Delsarte–Yudin bounds for 15 particles on the sphere S³ with the soft-core repulsion 1/(1 + r⁶)

N = 15 classical particles lie on the unit sphere in ℝ⁴, and r is the chord between two. The energy E sums 1/(1 + r⁶) over all 105 pairs, and E₀ is its minimum. Particles may coincide.

Bounds are rounded outwards (lower ones down, upper ones up). Gaps and the slack on the trial come from the printed bounds, and shares of the slack are rounded so that they add up.

Write 1/(1 + r⁶) as f(t), with t = x·y = 1 − r²/2. The zonal polynomials of S³ are P₁ = t, P₂ = (4t² − 1)/3, P₃ = 2t³ − t, P₄ = (16t⁴ − 12t² + 1)/5, P₅ = (16t⁵ − 16t³ + 3t)/3, … By the addition theorem, each structure factor S_k = 1 + (2/15) Σ_pairs P_k(t) is a sum of squares. For h = Σ c_k P_k,
E = 112.5 c₀ − 7.5 h(1) + Σ_pairs (f − h) + 7.5 Σ_(k≥1) c_k S_k,
so E₀ ≥ 112.5 c₀ − 7.5 h(1) if h ≤ f and c₁, c₂, … ≥ 0. Numerically f = 0.256 + 0.516 P₁ + 0.401 P₂ + 0.0945 P₃ − 0.118 P₄ − 0.147 P₅ − 0.0701 P₆ + … The negative P₄ term rules out h = f.

Linear programs find h, and interval arithmetic proves h ≤ f. The dual optimum (uncertified) gives a particle w partners at each contact point t, and its first negative S_k shows the least degree worth trying next.
degree | t (w) with w ≥ 0.01 | f(t) | lower bound | next S_k ≤ −0.002 (k ≤ 20) | seconds
1 | −0.071 (14) | 0.092 | 9.68 | S₂ = −3.6 | 0.04
2 | −1 (2.5), 0.135 (11.5) | 0.015, 0.162 | 14.18 | S₃ = −3.0 | 0.06
3 | −0.852 (2.8), 0.061 (10.5), 1 (0.71) | 0.019, 0.131, 1 | 16.066 | S₆ = −0.16 | 0.05
6 | −1 (0.05), −0.866 (2.6), 0.052 (10.6), 1 (0.73) | 0.015, 0.019, 0.128, 1 | 16.069 | – | 0.07

The best of 300 descents puts the particles on 8 sites, to within r = 0.02: 7 sites holding 2 and 1 site holding 1. Pairs of sites lie at t = −1 (×1), −0.994 (×3), −0.055 (×6), 0.003 (×12), 0.055 (×6). Its S_k start 0.0076, 0.060, 0.18, 5.9, 0.11, 2.1. Its verified energy gives 16.069 ≤ E₀ ≤ 16.451. Random positions average 26.84, so the correlation energy (the amount that the upper bound saves) is 10.39. Relative to the correlation energy, the gap is 65% at degree 1, 22% at 2, 3.7% at 3 and 3.7% at 6.

A short certificate is exactly
h = 0.20947 + 0.4038 P₁ + 0.2969 P₂ + 0.0898 P₃,
with h ≤ f proved on 16 subintervals. It has h(1) = 0.99997 against f(1) = 1, so E₀ ≥ 16.065. Its slack on the trial is 0.386. From unrounded values, the S_k supply 72.9% of that, including S₁ (6.0%), S₂ (34.9%) and S₃ (32.0%). The table shares out the rest, assigning the trial's pairs to the nearest local minimum of f − h.
t | P₁, P₂, P₃ | f | h | pairs | share of slack
−0.853 | −0.853, 0.637, −0.388 | 0.01927 | 0.01923 | 14 | 8.8%
0.061 | 0.061, −0.328, −0.061 | 0.13117 | 0.13117 | 84 | 18.2%
1 | 1, 1, 1 | 1.00000 | 0.99997 | 7 | 0.1%

The same h gives E₀ ≥ 0.104735N² − 0.499985N for every N.
N | lower | trial's sites × occupancy | upper
13 | 11.200 | 4×2 + 5×1 | 11.823
14 | 13.528 | 6×2 + 2×1 | 14.108
15 | 16.065 | 7×2 + 1×1 | 16.451
16 | 18.812 | 8×2 | 18.913
17 | 21.768 | 1×3 + 7×2 | 22.206

Must particles come close? If all pairs have r ≥ r₀, h ≤ f is only needed there, and degree 20 gives E ≥ 16.115 for r₀ = 0.1, E ≥ 16.256 for r₀ = 0.2 and E ≥ 16.485 for r₀ = 0.3. The last exceeds the upper bound, so every ground state has a pair with r < 0.3.